The monomer–dimer gas on a two-dimensional net with coordination 5, 6 and 7

The infinite net has sites A, B and C in each cell (r₁,r₂). The bonds are A–A(0,1), A–B, A–B(0,−1), A–B(0,1), A–C(−1,0), A–C(−1,−1), B–C, B–C(0,−1), B–C(0,1) and their translates, where a bare letter means cell 0. Dimers cover bonds, no two sharing a site, with activity z = 1. Bound the pressure p = lim (ln Z)/N per site.

Bounds are rounded outwards (lower ones down, upper ones up), and the gaps between them come from the printed numbers.

By Heilmann–Lieb the matching polynomial's roots are real, with squares x ≤ 4(7 − 1) = 24. So p is the mean of g(x) = ½ ln(1 + x), whose derivatives alternate in sign. By Godsil, ⟨xᵏ⟩ counts closed walks of length 2k on the tree of self-avoiding paths.

From A, the paths of 1, 2, … steps number 7, 35, 160, 762, 3512, and the closed walks of 2, 4, … steps 7, 7² + 2×6 + 3×5 + 2×4 = 84, 7³ + 2×7×35 + 2×6² + 3×5² + 2×4² + 160 = 1172, then 17590 and 275764.
From B, the paths of 1, 2, … steps number 6, 30, 152, 694, 3218, and the closed walks of 2, 4, … steps 6, 6² + 3×6 + 3×4 = 66, 6³ + 2×6×30 + 3×6² + 3×4² + 152 = 884, then 13010 and 201998.
From C, the paths of 1, 2, … steps number 5, 27, 138, 638, 2938, and the closed walks of 2, 4, … steps 5, 5² + 2×6 + 3×5 = 52, 5³ + 2×5×27 + 2×6² + 3×5² + 138 = 680, then 9898 and 152916.
With three rings of 3 bonds per cell, the mean first departs from that on the tree of all non-reversing paths at k = 3: 918 − 6×3/3 = 912.

For k = 0, 1, …, the moments mₖ = ⟨xᵏ⟩ begin 1, 6, 202/3, 912, 40498/3, 210226, 10147588/3, 167027368/3. The means of (24 − x)xᵏ begin 18, 230/3, 704, 25166/3, 113758, 4988684/3.

A Gauss, Radau or Lobatto rule replaces the spectrum by a few weighted nodes with the same moments up to order K, fixing none, one or both ends of x's range as nodes. The others are the roots of a polynomial that is orthogonal under the weight which vanishes at those ends. The rule integrates a Hermite interpolant of g, whose remainder has one sign, so rules with a node at 0 give lower bounds and the others upper bounds.
K = 1: Lobatto gives (3/4) g(0) + (1/4) g(24), so p ≥ 0.402.
   Gauss gives g(6), so p ≤ 0.973.
K = 2: Radau gives (47/101) g(0) + (54/101) g(101/9), so p ≥ 0.669.
   Radau gives (486/533) g(115/27) + (47/533) g(24) ≈ 0.757 + 0.142, so p ≤ 0.899.
K = 3: Lobatto gives 0.4021 g(0) + 0.5635 g(1056/115) + 0.03441 g(24) ≈ 0 + 0.654 + 0.055, so p ≥ 0.709.
   Gauss, from the roots of 141x² − 2286x + 4222, gives 0.6761 g(2.126) + 0.3239 g(14.09) ≈ 0.385 + 0.440, so p ≤ 0.825.
K = 4: Radau, from the roots of 2111x² − 44073x + 173725, gives 0.29603 g(0) + 0.48255 g(5.274) + 0.22142 g(15.60) ≈ 0 + 0.443 + 0.311, so p ≥ 0.754.
   Radau, from the roots of 15287x² − 218301x + 331909, gives 0.6193 g(1.730) + 0.3675 g(12.55) + 0.01319 g(24) ≈ 0.3110 + 0.4789 + 0.0212, so p ≤ 0.812.
K = 5: Lobatto, from the roots of 331909x² − 6335607x + 21860783, gives 0.2696 g(0) + 0.46659 g(4.521) + 0.25889 g(14.567) + 0.0049658 g(24) ≈ 0 + 0.3986 + 0.3553 + 0.0080, so p ≥ 0.761.
   Gauss, from the roots of 154283x³ − 3949281x² + 24502777x − 21804504, gives 0.49052 g(1.0651) + 0.3463 g(8.050) + 0.1632 g(16.48) ≈ 0.1779 + 0.3814 + 0.2335, so p ≤ 0.793.

Gaps are relative to the last row's midpoint, p ≈ 0.780, and K = 9 is skipped.
K | p ≥ | p ≤ | gap/p
6 | 0.772 | 0.790 | 2.3%
7 | 0.7746 | 0.7839 | 1.2%
8 | 0.7776 | 0.7829 | 0.68%
10 | 0.7791 | 0.7809 | 0.23%
11 | 0.77936 | 0.78036 | 0.13%
These rules and 11 exact moments took 4 s. The Mayer series begins 3 − 101/6 + 152 − 20249/12 ≈ −1549, with growing terms. Over a range of z, K = 8 gives:
z | p ≥ | p ≤
1/4 | 0.381245 | 0.381345
1/2 | 0.56125 | 0.56223
1 | 0.7776 | 0.7829
2 | 1.021 | 1.040
4 | 1.285 | 1.328
10 | 1.649 | 1.742

The covered share of the sites is ρ = ⟨zx/(1 + zx)⟩. Its derivatives in x alternate too, and the rules without the top node are Padé approximants. These are the first few.
ρ ≤ 6z/(1 + 6z) ≤ 0.8572
ρ ≥ 54z/(9 + 101z) ≥ 0.4909
ρ ≤ (846z + 4222z²)/(141 + 2286z + 4222z²) ≤ 0.7623
ρ ≥ (37998z + 366892z²)/(6333 + 132219z + 521175z²) ≥ 0.6137
ρ ≤ (2777094z + 39921892z² + 65413512z³)/(462849 + 11847843z + 73508331z² + 65413512z³) ≤ 0.7149
K = 11 gives 0.6759 ≤ ρ ≤ 0.6815. The Bethe approximation, which ignores rings, gives p ≈ 0.78026, and that is not excluded by the bounds.